Two qubits, and one mode with transverse coupling

With Pauli matrices X, Y, Z and an untruncated oscillator a, in units of a's quantum,
H = 1.5(Z₁ + Z₂) + a†a + 0.5(X₁ − X₂)(a + a†).
Bound the ground energy E from below, by sums of squares and by constraints on the ground state's moments.

Bounds are rounded outwards (lower ones down, upper ones up). Gaps and percentages come from the printed numbers, unless stated otherwise.

H is real and commutes with Z₁Z₂(−1)^(a†a) and the relabelling (2 → 1, 1 → 2, a → −a). A Ritz state with up to 8 quanta gives E ≤ −3.14863916, which is S ≈ 0.149 below the uncoupled level at −3.000. Dropping the square A†A with A = 0.5(X₁ − X₂) + a leaves −0.5 + 1.5(Z₁ + Z₂) + 0.5X₁X₂, so E ≥ −3.5414, a gap of 2.6 S.

Any other squares A†A may be dropped too, if what remains acts on the qubits alone. Letting A combine a, a† and qubit operators of the same symmetry gives −3.1536, closing 99% of that gap. Further terms in A, the best pair first, with the runners-up in brackets:
X₁X₂a and X₁X₂a†: −3.14886, 99.9% closed (in their place, the pair with Z₁Z₂a would reach about −3.14931 and that with Y₁Y₂a −3.14977).

Pruned and rounded, such a certificate is H = R + Σ Qᵢⱼvᵢ†vⱼ, with Q positive semidefinite and given by its lower triangle:
v = (X₁ − X₂, i(Y₁ − Y₂), a, a†),
Q = [0.406; −0.37, 0.356; 0.32, −0.188, 0.887; 0.18, −0.188, 0, 0.113].
Expanding reproduces H's terms with oscillators, here up to adjoints and relabelling:
X₁a: 0.32 + 0.18 = 0.5
a†a: 0.887 + 0.113 = 1
iY₁a: 0.188 − 0.188 = 0
What remains is R = −1.637 + 0.76(Z₁ + Z₂) + 0.812X₁X₂ + 0.712Y₁Y₂, whose lowest eigenvalue gives E ≥ −3.161. This short version closes 97% of the first gap.

Allowing every A that is linear in the oscillator is the same as minimizing ⟨H⟩ over moments of degree 2 with all ⟨A†A⟩ ≥ 0, and gives −3.148659. An eigenstate also has ⟨[H, O]⟩ = 0, which that optimum violates. For example, with shares from unrounded bounds:
[H, X₁X₂a²] = X₁a − X₂a − 2X₁X₂a² + 3i(X₁Y₂a² + Y₁X₂a²) has the mean 2.7e-4. Imposed alone, it closes under 1% of what is left.
A ground state has ⟨O†[H, O]⟩ ≥ 0 as well, since O cannot lower its energy. One case limits the fourth moment:
O = a²: ⟨X₁a†²a − X₂a†²a + 2a†²a²⟩ ≤ 0.

In the table O runs over the products whose commutator fits the degree, and ⟨Oᵢ†[H, Oⱼ]⟩ is a positive matrix. A row keeps the bound from a subset of its constraints if that came out higher.
constraints | moments | lower bound | gap/S | time
degree 2: squares | 19 | −3.148659 | 1.3e-4 | 10 ms
and [H, O] | 19 | −3.1486473 | 5.5e-5 | 10 ms
and O†[H, O] | 19 | −3.1486473 | 5.5e-5 | 40 ms
degree 4: squares alone | 44 | −3.148659 | 1.3e-4 | 20 ms
and O†[H, O] for O = a² | 44 | −3.1486424 | 2.2e-5 | 30 ms
and [H, O] | 44 | −3.1486407 | 1.0e-5 | 30 ms
and O†[H, O] | 44 | −3.14863919* | 2.0e-7 | 60 ms
*Proved, but the solver was too inaccurate to tell whether these constraints give more.
Squares of degree 4 alone gain nothing, as their quartic terms cannot cancel. The solver's residuals are bounded with the ground state's ‖aᵏψ‖ ≤ 1, which follows from taking those powers for O. Maximizing ⟨H⟩ under the last row's constraints gives E ≤ −3.1486391 with no trial state.

With ⟨H⟩ held below the Ritz bound, the sixth row encloses these moments of the equal mixture of ground states:
moment | first row's optimum (uncertified) | proved
⟨Z₁⟩ | −0.954 | [−0.9544, −0.9543]
⟨X₁a⟩ | −0.180 | [−0.1796, −0.1794]
⟨a²⟩ | 0.180 | [0.1794, 0.1796]
⟨a†a⟩ | 0.073 | [0.0732, 0.0734]